The transverse-field Ising model on an 8-site fragment of the face-centred cubic lattice, at Γ = 1

With Pauli matrices on 8 sites, H = C − Γ Σ Xᵢ and C = Σ J ZᵢZⱼ over 13 bonds:
J = 1 on 1–2, 1–3, 2–3, 3–5, 4–6, 4–7, 4–8, 5–6, 5–8
J = −1 on 3–4, 4–5, 6–8, 7–8
Bound the lowest energy E₀.

Bounds are rounded outwards (lower ones down, upper ones up), and the values g(b) are rounded down before they are summed. Errors come from the printed bounds.

C is least, −9, in 12 configurations, such as {3,4,5} down, which frustrates 1–2, 3–5. So −9 − 8×1 = −17 ≤ E₀ ≤ −9. Give each site half of its bonds' energy, of size at most ½Σ|J|. Xᵢ anticommutes with that, so E₀ ≥ −3×√(1² + 1²) − √(1² + 1.5²) − 3×√(1² + 2²) − √(1² + 2.5²) ≥ −15.447. That ignores frustration. Sharing out only 0.55C, and bounding the rest by C's minimum, E₀ ≥ −0.45×9 − 3×√(1² + 0.55²) − √(1² + 0.825²) − 3×√(1² + 1.1²) − √(1² + 1.375²) ≥ −14.931.

No off-diagonal element is positive, so E₀ ≥ min Hψ/ψ over configurations, for any ψ > 0 (Barta). Take ψ = r^(C/2) with r = 0.69. If flipping site i raises C by 2bᵢ, then Hψ/ψ = Σ g(bᵢ) with g(b) = −b/2 − 0.69ᵇ, which is at least −2.657 at b = 5, −2.227 at 4, −1.829 at 3, −1.477 at 2, −1.19 at 1, −1 at 0, −0.95 at −1, −1.101 at −2, −1.545 at −3, −2.412 at −4, −3.894 at −5. The worst configuration at each value of C:
C | configurations | down spins of the worst | Hψ/ψ
−9 | 12 | {3,4,5} | g(5) + g(4) + g(3) + 3g(2) + 2g(0) ≥ −13.144
−5 | 22 | {1…5} | g(5) + g(4) + g(3) + 2g(2) + 3g(−2) ≥ −12.97
−3 | 30 | {1,2,5} | g(4) + 2g(2) + g(1) + 3g(0) + g(−3) ≥ −10.916
−1 | 54 | {1,4} | 3g(2) + 2g(1) + g(0) + g(−2) + g(−4) ≥ −11.324
1 | 70 | {1,3,5} | 2g(2) + g(1) + 3g(0) + g(−2) + g(−5) ≥ −12.139
3 | 34 | {4} | 2g(2) + 2g(1) + 2g(−2) + 2g(−4) ≥ −12.36
5 | 26 | {1,2,3,5} | g(2) + g(1) + 2g(0) + 2g(−2) + g(−4) + g(−5) ≥ −13.175
7 | 6 | {4,7} | g(1) + g(0) + g(−1) + 3g(−2) + 2g(−4) ≥ −11.267
9 | 2 | {4,6,7} | g(−1) + 5g(−2) + g(−3) + g(−4) ≥ −10.412
So Barta's bound is E₀ ≥ −13.175.

The eigenvector certifies −12.35528 ≤ E₀ ≤ −12.35527. It has mean X ≈ 0.57, and weight ≈ 0.78 on the 12 minima of C. Optimized Barta and Rayleigh bounds, with sizes counted after symmetry, and errors from that upper end relative to the 3.35527 that it gains below −9:
  log ψ ∝ C (1 parameter): −13.143 (23%) and −12.204 (4.5%)
  a weight per bond (12 parameters): −12.564 (6.2%) and −12.301 (1.6%)
  + ZᵢZⱼ at distance 2 (19 parameters): −12.453 (2.9%) and −12.333 (0.66%)
  + all ZᵢZⱼ (22 parameters): −12.453 (2.9%) and −12.333 (0.66%)
  + any function of each bᵢ (32 parameters): −12.3614 (0.18%) and −12.3552 (<0.01%)
Minimizing ⟨H⟩ subject only to ⟨O†O⟩ ≥ 0 needs no enumeration. It gives −12.630 (8.2%; 73 moments) with O spanned by 1 and single Paulis, −12.614 (7.7%; 165 moments) with bond ZZ too and −12.3579 (0.078%; 897 moments, 0.6 s) with all bond strings.

The two simple lower bounds at other fields, each retuned, with wC shared out among the sites and the rest bounded by C's minimum:
Γ | w | anticommutation ≥ | r | Barta ≥ | E₀ ≤
0.25 | 0.15 | −10.49 | 0.5 | −9.75 | −9.59
3 | 1 | −27.57 | 0.85 | −26.54 | −25.27
10 | 1 | −81.17 | 0.9507 | −80.80 | −80.33